Projector identities for a valence-bond solid on a graph of six sites and six bonds

H is a sum over bonds i–j of polynomials in x = Sᵢ·Sⱼ (ħ = 1). Enclose its lowest eigenvalue E₀ for
  (a) spins 1, 1, 1, 2, 1, 1, with x² + 2x on 1–2, 1–3, 3–5; x² + 6x on 2–4, 4–5; x on 4–6
  (b) spins 1, 1, 1, 3/2, 1, 1/2, with x² + 4x on 1–2, 1–3, 3–5; 2x² + 7x on 2–4, 4–5; 4x on 4–6
  (c) spins 1, 1, 1, 3/2, 1, 1/2, with x² + 3x on 1–2, 1–3, 3–5; 2x² + 7x on 2–4, 4–5; 4x on 4–6
  (d) spins 1, 1, 1, 5/2, 1, 3/2, with x² + 2x on 1–2, 1–3, 3–5; 2x² + 8x on 2–4, 4–5; 4x on 4–6

(a) On a bond of total spin S, x = [S(S+1) − sᵢ(sᵢ+1) − sⱼ(sⱼ+1)]/2, which gives each term's whole spectrum:
bonds | S | x | term
1–2, 1–3, 3–5 | 0, 1, 2 | −2, −1, 1 | 0, −1, 3
2–4, 4–5 | 1, 2, 3 | −3, −1, 2 | −9, −5, 16
4–6 | 1, 2, 3 | −3, −1, 2 | −3, −1, 2
The least values give E₀ ≥ 3·(−1) + 2·(−9) − 3 = −24.

Following Affleck, Kennedy, Lieb and Tasaki, split each spin s into 2s spins ½, put m singlets on each bond, and symmetrize each site. A bond then has S ≤ sᵢ + sⱼ − m. Expanding this state in coherent states shows that its ⟨x⟩ is (sᵢ + 1)(sⱼ + 1) times the mean of Ωᵢ·Ωⱼ for unit vectors with the weight Π(1 − Ωᵢ·Ωⱼ)ᵐ. On a bond in no loop, that mean is −m/(m + 2). On a loop of L single bonds it is (u + uᴸ⁻¹)/(1 + 3uᴸ), with u = −1/3. In the valence-bond state,
  1–2, 1–3, 3–5: m = 1 and S ≤ 1, so (x + 2)(x + 1) = x² + 3x + 2 vanishes and the term is −2 − x, with ⟨x⟩ = 2·2·(−13/40) = −13/10
  2–4, 4–5: m = 1 and S ≤ 2, so (x + 3)(x + 1) = x² + 4x + 3 vanishes and the term is −3 + 2x, with ⟨x⟩ = 2·3·(−13/40) = −39/20
  4–6: m = 2 and S ≤ 1, so x = −3 and the term is −3
This gives ⟨H⟩ = 3·(−7/10) + 2·(−69/10) − 3 = −189/10 = −18.9.

Hence −24 ≤ E₀ ≤ −18.9, a gap of 18% of the combined range of the leftover multiples of x (29). Numerically (uncertified) E₀ ≈ −20.5154, so the lower bound has 68% of the slack.

(b) The spectra are
bonds | S | x | term
1–2, 1–3, 3–5 | 0, 1, 2 | −2, −1, 1 | −4, −3, 5
2–4, 4–5 | 1/2, 3/2, 5/2 | −5/2, −1, 3/2 | −5, −5, 15
4–6 | 1, 2 | −5/4, 3/4 | −5, 3
The least values give E₀ ≥ 3·(−4) + 2·(−5) − 5 = −27.

In the valence-bond state,
  1–2, 1–3, 3–5: m = 1 and S ≤ 1, so (x + 2)(x + 1) = x² + 3x + 2 vanishes and the term is −2 + x, with ⟨x⟩ = 2·2·(−13/40) = −13/10
  2–4, 4–5: m = 1 and S ≤ 3/2, so (2x + 5)(x + 1) = 2x² + 7x + 5 vanishes and the term is −5
  4–6: m = 1 and S ≤ 1, so x = −5/4 and the term is −5
This gives ⟨H⟩ = 3·(−33/10) + 2·(−5) − 5 = −249/10 = −24.9.

Hence −27 ≤ E₀ ≤ −24.9, a gap of 23% of the combined range of the leftover multiples of x (9). Numerically E₀ ≈ −24.9309, so the lower bound has 99% of the slack.

(c) The spectra are
bonds | S | x | term
1–2, 1–3, 3–5 | 0, 1, 2 | −2, −1, 1 | −2, −2, 4
2–4, 4–5 | 1/2, 3/2, 5/2 | −5/2, −1, 3/2 | −5, −5, 15
4–6 | 1, 2 | −5/4, 3/4 | −5, 3
The least values give E₀ ≥ 3·(−2) + 2·(−5) − 5 = −21.

In the valence-bond state,
  1–2, 1–3, 3–5: m = 1 and S ≤ 1, so (x + 2)(x + 1) = x² + 3x + 2 vanishes and the term is −2
  2–4, 4–5: m = 1 and S ≤ 3/2, so (2x + 5)(x + 1) = 2x² + 7x + 5 vanishes and the term is −5
  4–6: m = 1 and S ≤ 1, so x = −5/4 and the term is −5
This gives ⟨H⟩ = 3·(−2) + 2·(−5) − 5 = −21. The bounds meet, so E₀ = −21.

(d) The spectra are
bonds | S | x | term
1–2, 1–3, 3–5 | 0, 1, 2 | −2, −1, 1 | 0, −1, 3
2–4, 4–5 | 3/2, 5/2, 7/2 | −7/2, −1, 5/2 | −7/2, −6, 65/2
4–6 | 1, 2, 3, 4 | −21/4, −13/4, −1/4, 15/4 | −21, −13, −1, 15
The least values give E₀ ≥ 3·(−1) + 2·(−6) − 21 = −36.

In the valence-bond state,
  1–2, 1–3, 3–5: m = 1 and S ≤ 1, so (x + 2)(x + 1) = x² + 3x + 2 vanishes and the term is −2 − x, with ⟨x⟩ = 2·2·(−13/40) = −13/10
  2–4, 4–5: m = 1 and S ≤ 5/2, so (2x + 7)(x + 1) = 2x² + 9x + 7 vanishes and the term is −7 − x, with ⟨x⟩ = 2·(7/2)·(−13/40) = −91/40
  4–6: m = 3 and S ≤ 1, so x = −21/4 and the term is −21
This gives ⟨H⟩ = 3·(−7/10) + 2·(−189/40) − 21 = −32.55.

Hence −36 ≤ E₀ ≤ −32.55, a gap of 16% of the combined range of the leftover multiples of x (21). Numerically E₀ ≈ −32.7499, so the lower bound has 94% of the slack.